BHe⁶⁺ at a bond length of 0.25: a lower bound from the local energy, built term by term

An electron moves around two fixed nuclei on the z axis: A, of charge 5, at z = −0.125, and B, of charge 2, at z = 0.125. The boron nucleus is A, not B. The electron's distances are a from A and b from B. E is the ground-state energy. In atomic units, without the constant Coulomb energy between A and B,
  H = −∇²/2 + V, with V = −5/a − 2/b.
A large variational calculation gives E ≈ −19.6704 (computed), and the continuum starts at 0. The task is to prove a lower bound without a basis set.

Use the prolate spheroidal coordinates λ = 4(a + b) and μ = 4(a − b), and let p = λ² − μ², so that λ ≥ 1, −1 ≤ μ ≤ 1 and V = 24μ/p − 56λ/p. The lowest state is unique and has no nodes, so it is a function of λ and μ. With Δ = ∇²,
  |∇λ|² = 64(λ² − 1)/p, |∇μ|² = 64(1 − μ²)/p, ∇λ·∇μ = 0, Δλ = 128λ/p, Δμ = −128μ/p.

The local energy of φ = exp(−S) is
  W = Hφ/φ = V + ΔS/2 − |∇S|²/2.
For any state ψ of this form, integration by parts gives ⟨ψ|H − W|ψ⟩ = ∫|∇ψ − ψ∇φ/φ|²/2 ≥ 0, so E ≥ inf W (Barta's inequality). Here S must be finite inside the region. It may have cusps, but no kink across a surface, which would add a delta function to W. W is concave in the coefficients of S, so optimizing them is a convex problem with one constraint for each configuration, and only a few constraints are active. Adding a multiple of f to S changes W at the rate Δf/2 − ∇S·∇f. It can raise the best bound by at most its coefficient times the sum of these rates, weighted by the active constraints' Lagrange multipliers. Limits are for ε → 0⁺. Where W diverges, the constraint is that its leading coefficient is not negative, and the rates are those of that coefficient. The rates use the printed coefficients. Multipliers and optimized values are only computed. The multipliers add up to 1, apart from those where W diverges, and negligible ones are left out. “Proved” means that W ≥ the bound, with its denominators cleared, was verified rigorously for all configurations by Bernstein subdivision. Proved bounds are rounded down, and the gaps and their percentages come from the bounds and E as printed.

Start with S = αλ + βμ, for which
  W = −32α²(λ² − 1)/p − 32β²(1 − μ²)/p + 8(8α − 7)λ/p + 8(3 − 8β)μ/p.
With β = 0.375 and α = 0.875, E ≥ −24.5 is proved, which leaves a gap of 4.8 to the computed E.
At the optimum, the active constraints are:
  (1) λ = 3, μ = 1 (on the axis, 0.25 from B): W = −32α² + 24α − 8β − 18, multiplier 1
  (2) λ = 1, μ = ε − 1 (at A): εW → 32α + 32β − 40, multiplier 0.62
  (3) λ = 1 + ε, μ = 1 (at B): εW → 32α − 32β − 16, multiplier 0.37
Constraint (1) lies on μ = 1, where
  W = −32α² + 8(3 − 8β)/(λ² − 1) + 8(8α − 7)λ/(λ² − 1).

Each new term comes from a scan of simple ones, with constants sized from the variational wave function. Every candidate in turn is added, with all the coefficients roughly optimized, and one is picked by how much of the gap it closes, with a penalty for a long Δf. The other candidates shown are sampled afterwards, favouring those that gain, but leaving out any that beat it or nearly tie. Pairs of the candidates shown are tried too, though some may be skipped. A pair is kept only if it looks clearly better than those tried that include the term picked and have no tiny coefficient. The search also tries dropping a term that it added earlier, or changing any constant in it. These tries are reported only when they are adopted.

Round 1. About 40 candidates are tried for a term γf, including these:
  f = ln(λ² + μ²), Δf = 128(2 + λ² + μ²)/(λ² + μ²)².
  f = μ⁴, Δf = 256(3μ² − 5μ⁴)/p.
  f = 1/(1.5 − μ), Δf = (128(1 − μ²)/(1.5 − μ)³ − 128μ/(1.5 − μ)²)/p.
  f = λ/(2 + λ), Δf = 256(1 + 2λ)/((2 + λ)³(λ² − μ²)).
  f = 1/(4 − μ), Δf = (128(1 − μ²)/(4 − μ)³ − 128μ/(4 − μ)²)/p.
One more from the sample is left out, because its weighted sum of rates is unreliable.
With all the coefficients optimized again:
  f | rates at (1), (2), (3) | weighted sum | best γ | bound
  ln(λ² + μ²) | −26, 0, 0 | −26 | no gain (meaning under about 1% of what is left to gain)
  μ⁴ | −32, −130, −130 | −160 | −0.041 | −21.4
  1/(1.5 − μ) | −32, 5.1, −130 | −77 | −0.20 | −21.7
  λ/(2 + λ) | −3.6, 7.1, 7.1 | 3.4 | no gain
  1/(4 − μ) | −0.89, 1.3, −3.6 | −1.4 | −5.7 | −20.2
Keep 1/(4 − μ), so that S = αλ + βμ + γ/(4 − μ).
With γ = −6, β = 0.762 and α = 0.75, E ≥ −20.24 is proved, which leaves a gap of 0.57.
At the optimum, the active constraints are:
  (1) λ = 1.87, μ = 0.25 (0.20 from B): multiplier 0.71
  (2) λ = 1.87, μ = −1 (on the axis, 0.11 from A): multiplier 0.29
Constraint (2) lies on μ = −1, where
  W = −32α² + 8(200β + 8γ − 75)/(25(λ² − 1)) + 8(8α − 7)λ/(λ² − 1).

Round 2. About 40 candidates are tried for a term δf, including these:
  f = 1/λ, Δf = −128/(λ³p).
  f = λμ, Δf = 0.
  f = ln(1 + λ), Δf = 64/(λ² − μ²).
  f = μ², Δf = 128(1 − 3μ²)/p.
  f = μ/(1 + λ), Δf = (−128μ/(1 + λ) − 128λμ/(1 + λ)² + 128μ(λ² − 1)/(1 + λ)³)/p.
With all the coefficients optimized again:
  f | rates at (1), (2) | weighted sum | best δ | bound
  1/λ | 7.1, 9.8 | 7.9 | 0.028 | −20.03
  λμ | −19.7, 48 | −0.067 | no gain
  ln(1 + λ) | −2.8, −3.9 | −3.1 | −0.11 | −19.87
  μ² | 12, −51 | −6.3 | −0.032 | −20.08
  μ/(1 + λ) | −3.2, 6.2 | −0.47 | no gain
Keep ln(1 + λ), so that S = αλ + βμ + γ/(4 − μ) + δ ln(1 + λ).
With δ = −0.113, γ = −5.6, β = 0.743 and α = 0.7882, E ≥ −19.89 is proved, which leaves a gap of 0.22.
At the optimum, the active constraints are:
  (1) λ = 1.68, μ = 0.25 (0.18 from B): multiplier 0.62
  (2) λ = 1.66, μ = −1 (on the axis, 0.083 from A): multiplier 0.23
  (3) λ = 1/ε + 1, μ = 0 (far away, in the midplane): W → −32α², multiplier 0.15
Constraint (3) lies on λ = 1/ε + 1, where
  W → −32α².

Round 3. Try other constants in the term 1/(4 − μ), written as 1/(1 + k − μ):
  k = 0.5: −21.451
  k = 1: −20.621
  k = 10: −19.770
  k = 20: −19.867
Keep k = 10, so that S = αλ + βμ + γ/(11 − μ) + δ ln(1 + λ).
With δ = −0.116, γ = −100, β = 1.2278 and α = 0.786, E ≥ −19.773 is proved, which leaves a gap of 0.10.
At the optimum, the active constraints are:
  (1) λ = 1.68, μ = −0.53 (0.14 from A): multiplier 0.75
  (2) λ = 1/ε + 1, μ = 0 (far away, in the midplane): W → −32α², multiplier 0.15
  (3) λ = 1.66, μ = 1 (on the axis, 0.083 from B): multiplier 0.1

Round 4. About 35 candidates are tried for a term ηf, including these:
  f = μ⁶, Δf = 384(5μ⁴ − 7μ⁶)/p.
  f = μ²/(10 + λ), Δf = (128(1 − 3μ²)/(10 + λ) − 128λμ²/(10 + λ)² + 128μ²(λ² − 1)/(10 + λ)³)/p.
  f = μ³, Δf = 384(μ − 2μ³)/p.
  f = ln(5 + λ + μ), Δf = (128(λ − μ)/(5 + λ + μ) + 64(μ² − λ²)/(5 + λ + μ)²)/p.
  f = μ/λ, Δf = −128(μ/λ³ + μ/λ)/p.
With all the coefficients optimized again:
  f | rates at (1), (2), (3) | weighted sum | best η | bound
  μ⁶ | 20, 0, −220 | −7 | −0.00045 | −19.768
  μ²/(10 + λ) | 1.1, 0, −6.3 | 0.20 | 0.30 | −19.728
  μ³ | −25, 0, −110 | −30 | −0.0037 | −19.682
  ln(5 + λ + μ) | 1.3, 0, −3.6 | 0.62 | 0.0069 | −19.767
  μ/λ | −0.77, 0, −13 | −1.9 | no gain
Keep μ³, so that S = αλ + βμ + γ/(11 − μ) + δ ln(1 + λ) + ημ³.
With η = −0.0037, δ = −0.118, γ = −100.26, β = 1.23264 and α = 0.7842, E ≥ −19.6827 is proved, which leaves a gap of 0.012.
At the optimum, the active constraints are:
  (1) λ = 1.68, μ = −0.59 (0.14 from A): multiplier 0.48
  (2) λ = 1.67, μ = 0.5 (0.15 from B): multiplier 0.3
  (3) λ = 1/ε + 1, μ = 0 (far away, in the midplane): W → −32α², multiplier 0.15
  (4) λ = 1.7, μ = −1 (on the axis, 0.088 from A): multiplier 0.07

Round 5. About 30 candidates are tried for a term ζf, including these:
  f = μ⁴/λ², Δf = 384(2μ²/λ² − μ⁴/λ⁴ − 3μ⁴/λ²)/p.
  f = μ⁵, Δf = 640(2μ³ − 3μ⁵)/p.
  f = λ/(1 + λ), Δf = 128/((1 + λ)²(λ² − μ²)).
  f = μ⁴.
  f = λμ², Δf = 128(λ − 2λμ²)/p.
  f = 1/(2 − μ), Δf = (128(1 − μ²)/(2 − μ)³ − 128μ/(2 − μ)²)/p.
  f = μ⁶.
With all the coefficients optimized again:
  f | rates at (1), (2), (3), (4) | weighted sum | best ζ | bound
  μ⁴/λ² | 12, 7.7, 0, −28 | 6.1 | 0.000094 | −19.6815
  μ⁵ | −30, 18, 0, 170 | 2.9 | no gain
  λ/(1 + λ) | −1.3, −1.1, 0, −1.9 | −1.1 | −0.0053 | −19.6766
  μ⁴ | 29, 19, 0, −140 | 9.8 | 0.00022 | −19.6809
  λμ² | 17.2, 2.59, 0, −105 | 1.7 | no gain
  1/(2 − μ) | 2.0, −2.7, 0, 3.8 | 0.42 | 0.012 | −19.6782
  μ⁶ | 27.6, 14.2, 0, −203 | 3.3 | no gain
Keep λ/(1 + λ), so that S = αλ + βμ + γ/(11 − μ) + δ ln(1 + λ) + ημ³ + ζλ/(1 + λ).
With ζ = −0.0053, η = −0.0037, δ = −0.1161, γ = −100.22, β = 1.2323 and α = 0.78415, E ≥ −19.6769 is proved, which leaves a gap of 0.0065.
At the optimum, the active constraints are:
  (1) λ = 2.1, μ = −0.59 (0.19 from A): multiplier 0.8
  (2) λ = 1, μ = 0.5 (between A and B, 0.063 from B): multiplier 0.09
  (3) λ = 2.1, μ = −1 (on the axis, 0.14 from A): multiplier 0.06
  (4) λ = 1/ε + 1, μ = 0 (far away, in the midplane): W → −32α², multiplier 0.05
  (5) λ = 1, μ = ε − 1 (at A): εW → 32α + 32β + 2γ/9 + 16δ + 8ζ + 96η − 40, multiplier 0.037
Constraint (2) lies on λ = 1, where
  W = 192ημ + 8(8α + 4δ + 2ζ − 7)/(1 − μ²) + 8(3 − 8β)μ/(1 − μ²) − 192ημ³/(1 − μ²) − 64γμ/((1 − μ²)(11 − μ)²) + 64γ/(11 − μ)³ − 32(β + 3ημ² + γ/(11 − μ)²)².

Round 6. About 30 candidates are tried for a term κf, including these:
  f = μ²/(10 + λ).
  f = 1/λ.
  f = μ/(2 + λ), Δf = (−128μ/(2 + λ) − 128λμ/(2 + λ)² + 128μ(λ² − 1)/(2 + λ)³)/p.
  f = 1/(2 − μ).
  f = μ⁴.
With all the coefficients optimized again:
  f | rates at (1), (2), (3), (4), (5) | weighted sum | best κ | bound
  μ²/(10 + λ) | 0.45, −0.10, −3.0, 0, −6.1 | −0.055 | no gain
  1/λ | 7.4, −85, 8.8, 0, −32 | −2.4 | −0.000077 | −19.6764
  μ/(2 + λ) | 0.35, −26, 3.2, 0, 14 | −1.4 | no gain
  1/(2 − μ) | 1.2, −9.1, 2.1, 0, 3.6 | 0.40 | 0.012 | −19.6727
  μ⁴ | 18, 64, −75, 0, −130 | 11 | 0.00021 | −19.6754
Keep 1/(2 − μ), so that S = αλ + βμ + γ/(11 − μ) + δ ln(1 + λ) + ημ³ + ζλ/(1 + λ) + κ/(2 − μ).
With κ = 0.0115, ζ = −0.0053, η = −0.004, δ = −0.1162, γ = −101.767, β = 1.2428 and α = 0.78407, E ≥ −19.6728 is proved, which leaves a gap of 0.0024.

In all, S = 0.78407λ + 1.2428μ − 101.767/(11 − μ) − 0.1162 ln(1 + λ) − 0.004μ³ − 0.0053λ/(1 + λ) + 0.0115/(2 − μ)
gives E ≥ −19.6728. The gap is 0.050% of the first one, and 0.012% of the binding energy. Optimized, all the terms give −19.6727, and leaving out one that was added earlier would give:
  without 1/(11 − μ): −20.03
  without ln(1 + λ): −19.738
  without μ³: −19.720
  without λ/(1 + λ): −19.6782